Lowest level of an octomino with free and hard walls

· A · · ·
B C · · ·
D E F G H

In the union of these 8 unit squares, a particle has the energy ∫|∇ψ|² + ∮αψ², so that ∂ψ/∂n + αψ = 0 on the boundary. Here α = ∞ (hard, ψ = 0) along the left of BD; and α = 0 (free, or Neumann) on every other wall. Bound the lowest eigenvalue λ, in the continuum. Which shared edges matter most to the lower bound?

Bounds are rounded outwards (lower ones down, upper ones up). Gaps and losses come from the printed bounds.

Along a straight run of squares, the energy per unit probability is at least the lowest level of an interval with the same length and end coefficients.

direction | runs | length | α at the ends | level ≥
along x | A | 1 | 0, 0 | 0
along x | BC | 2 | 0, ∞ | 0.6168
along x | DEFGH | 5 | 0, ∞ | 0.0986
along y | ACE | 3 | 0, 0 | 0
along y | BD | 2 | 0, 0 | 0
along y | F, G, H | 1 | 0, 0 | 0

No square's two runs are cheaper than A's, so slicing gives only λ ≥ 0.

From above, try a piecewise bilinear ψ with these corner values:

 ·  5  4  ·  ·  ·
 0  4  5  ·  ·  ·
 0  4  7 12 15 16
 0  4  8 12 15 16

Summed over A to H, ∫|∇ψ|² = (4 + 96 + 34 + 96 + 76 + 124 + 54 + 6)/6 = 245/3 and ∫ψ² = (730 + 192 + 916 + 192 + 1228 + 3484 + 6588 + 8652)/36 = 10991/18. So λ ≤ 1470/10991 ≤ 0.1338.

Hersch's method gives each shared edge its own number p, and adds p∫ψ² over that edge to the energy on one side and −p∫ψ² on the other, which changes nothing in total. Each square then separates into intervals with these Robin coefficients at their ends (α at walls), and λ is at least the lowest square's level. The table gives each interval's two coefficients and its ground state, with rounded constants and coordinates measured within the square, and adds up the exact levels, each rounded down.

square | x ends: ground state | y ends: ground state | level ≥
A | (0, 0): 1 | (0.129, 0): cos(0.352(1−y)) | 0.1236
B | (∞, −0.924): sin(0.474x) | (−0.095, 0): cosh(0.313(1−y)) | 0.2245 − 0.0981 = 0.1264
C | (0.924, 0): cos(0.836(1−x)) | (−0.399, −0.129): cosh(0.758(1−y) − 0.17) | 0.6982 − 0.5739 = 0.1243
D | (∞, −0.989): sin(0.181x) | (0, 0.095): cos(0.303y) | 0.0329 + 0.0920 = 0.1249
E | (0.989, −0.625): sinh(0.476x + 0.53) | (0, 0.399): cos(0.593y) | −0.2270 + 0.3511 = 0.1241
F | (0.625, −0.3): sin(0.352x + 0.51) | (0, 0): 1 | 0.1239
G | (0.3, −0.129): cos(0.354x − 0.70) | (0, 0): 1 | 0.1251
H | (0.129, 0): cos(0.352(1−x)) | (0, 0): 1 | 0.1236

Hence λ ≥ 0.1236, set by A and H. Subdividing tightens this. Each row below uses the optimal p on its grid for the lower bound, and Rayleigh–Ritz with piecewise biquadratic functions for the upper one. Graded parts grow as 1:3:5:… from both ends.

parts per side | numbers p | functions | lower | upper | gap/upper | time
1 | 8 | 44 | 0.1242 | 0.1279 | 2.9% | 6 ms
2 equal | 48 | 152 | 0.1256 | 0.1274 | 1.4% | 10 ms
4 graded | 224 | 560 | 0.12661 | 0.12711 | 0.39% | 30 ms
8 graded | 960 | 2144 | 0.12692 | 0.12706 | 0.11% | 70 ms
16 graded | 3968 | 8384 | 0.127016 | 0.127051 | 0.028% | 0.3 s

The undivided squares give 0.1242 with optimal p. Here one edge at a time is held at p = 0, a plain Neumann cut, and the others are re-optimized.

edge | size of its best p | λ ≥ | loss
A–C or G–H | 0.13 | 0 | 0.1242
E–F | 0.63 | 0 | 0.1242
F–G | 0.30 | 0 | 0.1242
D–E | 0.99 | 0.0859 | 0.0383
B–C | 0.92 | 0.0903 | 0.0339
C–E | 0.40 | 0.1074 | 0.0168
B–D | 0.10 | 0.1241 | 0.0001